Weighted clusters for the transverse-field Ising ferromagnet on the stacked trellis lattice, J = (−0.5, −0.5, −0.2, −1), h = 4

Spins 1/2 with Pauli matrices X, Y, Z sit on the infinite stacked trellis lattice (identical layers directly above each other). Its 3D cell has two sites (A1, A2), and A1(1,0,0) is A1 shifted by (1,0,0) cells. Each cell's seven bonds form four symmetry classes:
class 1, J₁ = −0.5: A1–A1(1,0,0), A2–A2(1,0,0) (in a layer, making chains)
class 2, J₂ = −0.5: A1–A2, A1–A2(1,0,0) (in a layer, making chains)
class 3, J₃ = −0.2: A1–A2(0,1,0) (in a layer, making dimers)
class 4, J₄ = −1: A1–A1(0,0,1), A2–A2(0,0,1) (between layers, making chains)
H = Σ J ZᵢZⱼ − h Σ Xᵢ counts each bond once, with h = 4. Bound the ground-state energy per site, e.

Bounds are rounded outwards (lower ones down, upper ones up). Gaps and percentages come from the printed numbers.

Let z₁, z₂, z₃, z₄ be the means of ⟨ZZ⟩ over each class and x that of ⟨X⟩ over the sites. Then e = −0.5 z₁ − 0.5 z₂ − 0.1 z₃ − z₄ − 4x. A site's X term anticommutes with its half of its bonds, of norm 2.1. Their squares add, so e ≥ −√(4² + 2.1²) ≥ −4.5178.

Any state bounds e from above. These repeat a unit along the given cell vectors, perhaps with commuting or disjoint gates on top, so that interval arithmetic can evaluate them on the infinite lattice.
optimized unit | repeated by | e ≤
two unentangled spins | (1,0,0) (0,1,0) (0,0,1) | −4.0047
two spins with 7 commuting gates exp(−iθSᶻSᶻ), one a bond, in local axes | (1,0,0) (0,1,0) (0,0,1) | −4.0952
one 16-site cluster | (2,0,−2) (1,1,1) (1,−1,1) | −4.0678
one 16-site cluster joined by four 4-site gates | (2,0,−2) (1,1,1) (1,−1,1) | −4.0891

For Anderson's cluster bound, spread one cell's total couplings, −1 for z₁, −1 for z₂, −0.2 for z₃, −2 for z₄ and −8 for x, over the matching terms in a cluster, to make an operator W. Averaged over its symmetry copies, ⟨W⟩ = 2e in the ground state, so e ≥ λ/2 for its lowest eigenvalue λ. The weights can be tuned, and other terms added with weights that cancel over equivalent places, since neither changes that average. These are five of 37 clusters tried with tuned weights, each the best trade-off of bound and simplicity in its size range, except III, picked as a weaker contrast:
I, A1 with its seven neighbours: A1, A2(0,1,0), A2, A2(1,0,0), A1(1,0,0), A1(−1,0,0), A1(0,0,1), A1(0,0,−1)
II, A1 with its seven neighbours and two further sites: A1, A2(0,1,0), A2, A2(1,0,0), A1(1,0,0), A1(−1,0,0), A1(0,0,1), A1(0,0,−1), A1(2,0,0), A1(−2,0,0)
III, a square with two of its 18 neighbours and four further sites: A1, A1(1,0,0), A2(1,1,0), A2(0,1,0), A1(0,1,0), A2(1,0,0), A1(0,1,1), A1(0,1,−1), A2(1,0,1), A2(1,0,−1)
IV, a class-2 bond with nine of its ten neighbours: A1, A2, A1(−1,0,0), A2(1,0,0), A1(1,0,0), A2(−1,0,0), A1(0,−1,0), A1(0,0,1), A1(0,0,−1), A2(0,0,1), A2(0,0,−1)
V, a class-3 bond with its twelve neighbours: A1, A2(0,1,0), A1(1,0,0), A1(−1,0,0), A2(1,1,0), A2(−1,1,0), A2, A1(0,1,0), A2(1,0,0), A1(−1,1,0), A1(0,0,1), A1(0,0,−1), A2(0,1,1), A2(0,1,−1)

The table has certified lower bounds on e, with the number of free weights in brackets. The gap is from a row's best bound to the best trial state's energy, relative to that energy's magnitude, 4.0952.
cluster | sites | bonds by class | equal weights | tuned weights | added pair terms | added three-site terms | gap | seconds
I | 8 | 3+4+1+2 | −4.3568 | −4.1601 (6) | −4.1593 (10) | −4.1593 (24) | 1.6% | 0.6
II | 10 | 5+4+1+2 | −4.4145 | −4.1576 (8) | −4.1517 (20) | −4.1517 (71) | 1.4% | 8
III | 10 | 2+4+2+4 | −4.3014 | −4.2464 (2) | −4.2463 (5) | −4.2463 (12) | 3.7% | 0.5
IV | 11 | 4+7+1+4 | −4.2786 | −4.1479 (17) | −4.1427 (74) | not run | 1.2% | 25
V | 14 | 6+8+5+4 | −4.3060 | −4.1540 (7) | −4.1537 (18) | not run | 1.4% | 32
On IV, tuned weights close 71% of the gap from −4.2786 and added pair terms 2.8%. The 8 sites of I beat the 10 of III by 0.087.

Number the sites of I from 1 to 8. Each row's terms share its weight evenly.
for | terms | equal weight | mean in a ground state of that W | tuned weight
z₁ | 1–5, 1–6 | −2/3 | 0.252 | −1
z₁ | 3–4 | −1/3 | 0.226 | 0
z₂ | 1–3, 1–4 | −0.5 | 0.256 | −1
z₂ | 3–6, 4–5 | −0.5 | 0.189 | 0
z₃ | 1–2 | −0.2 | 0.129 | −0.2
z₄ | 1–7, 1–8 | −2 | 0.510 | −2
x | 1 | −1 | 0.708 | −5.8
x | 2 | −1 | 0.991 | 0
x | 3, 4 | −2 | 0.942 | −0.4
x | 5, 6 | −2 | 0.957 | −0.5
x | 7, 8 | −2 | 0.852 | −1.3
Equal weights let x be 0.708 on site 1 but 0.991 on the equivalent site 2. Tuning gives these two terms the weights −5.8 and 0, and both means become 0.932 in a mixture of the tuned W's lowest states. With these rounded weights, interval Cholesky factorization proves W ≥ −8.3227, so e ≥ −4.1614. The table's −4.1601 comes from a separate certificate, with the weights tuned to seven decimals.

The best lower bound is the table's entry for IV with added pair terms, whose certificate isn't printed. So −4.1427 ≤ e ≤ −4.0952, which is 0.0905 to 0.1380 below the unentangled state's −4.0047. Quantum Monte Carlo on 1200 sites at temperature 1/10 gives an uncertified −4.1059 ± 0.0014, 77% of the way from the lower bound to the upper.
uncertified mean | optimum of cluster IV | best trial state | difference × coefficient in e
z₁ | 0.1679 | 0.0646 | 0.0517
z₂ | 0.1444 | 0.0704 | 0.0370
z₃ | 0.1401 | 0.0233 | 0.0117
z₄ | 0.2120 | 0.1181 | 0.0939
x | 0.9401 | 0.9768 | −0.1468
The last column adds up to 0.0475, which is cluster IV's gap.

Retuning cluster IV, without added terms, at other values of h gives these bounds, beside some of its uncertified means:
h | e ≥ | x
1 | −2.2198 | 0.24
2 | −2.5884 | 0.51
3 | −3.2553 | 0.82
5 | −5.1049 | 0.97
6 | −6.0817 | 0.98
8 | −8.0569 | 0.99
Used as a trial state at another h, the original ground state has energy e + (−x)(h − 4), which can't be below that row's bound. Since e ≤ −4.0952, h = 8 gives x ≤ (−8.0569 + 4.0952)/(−4) ≤ 0.991 and h = 3 gives x ≥ (−3.2553 + 4.0952)/1 ≥ 0.839.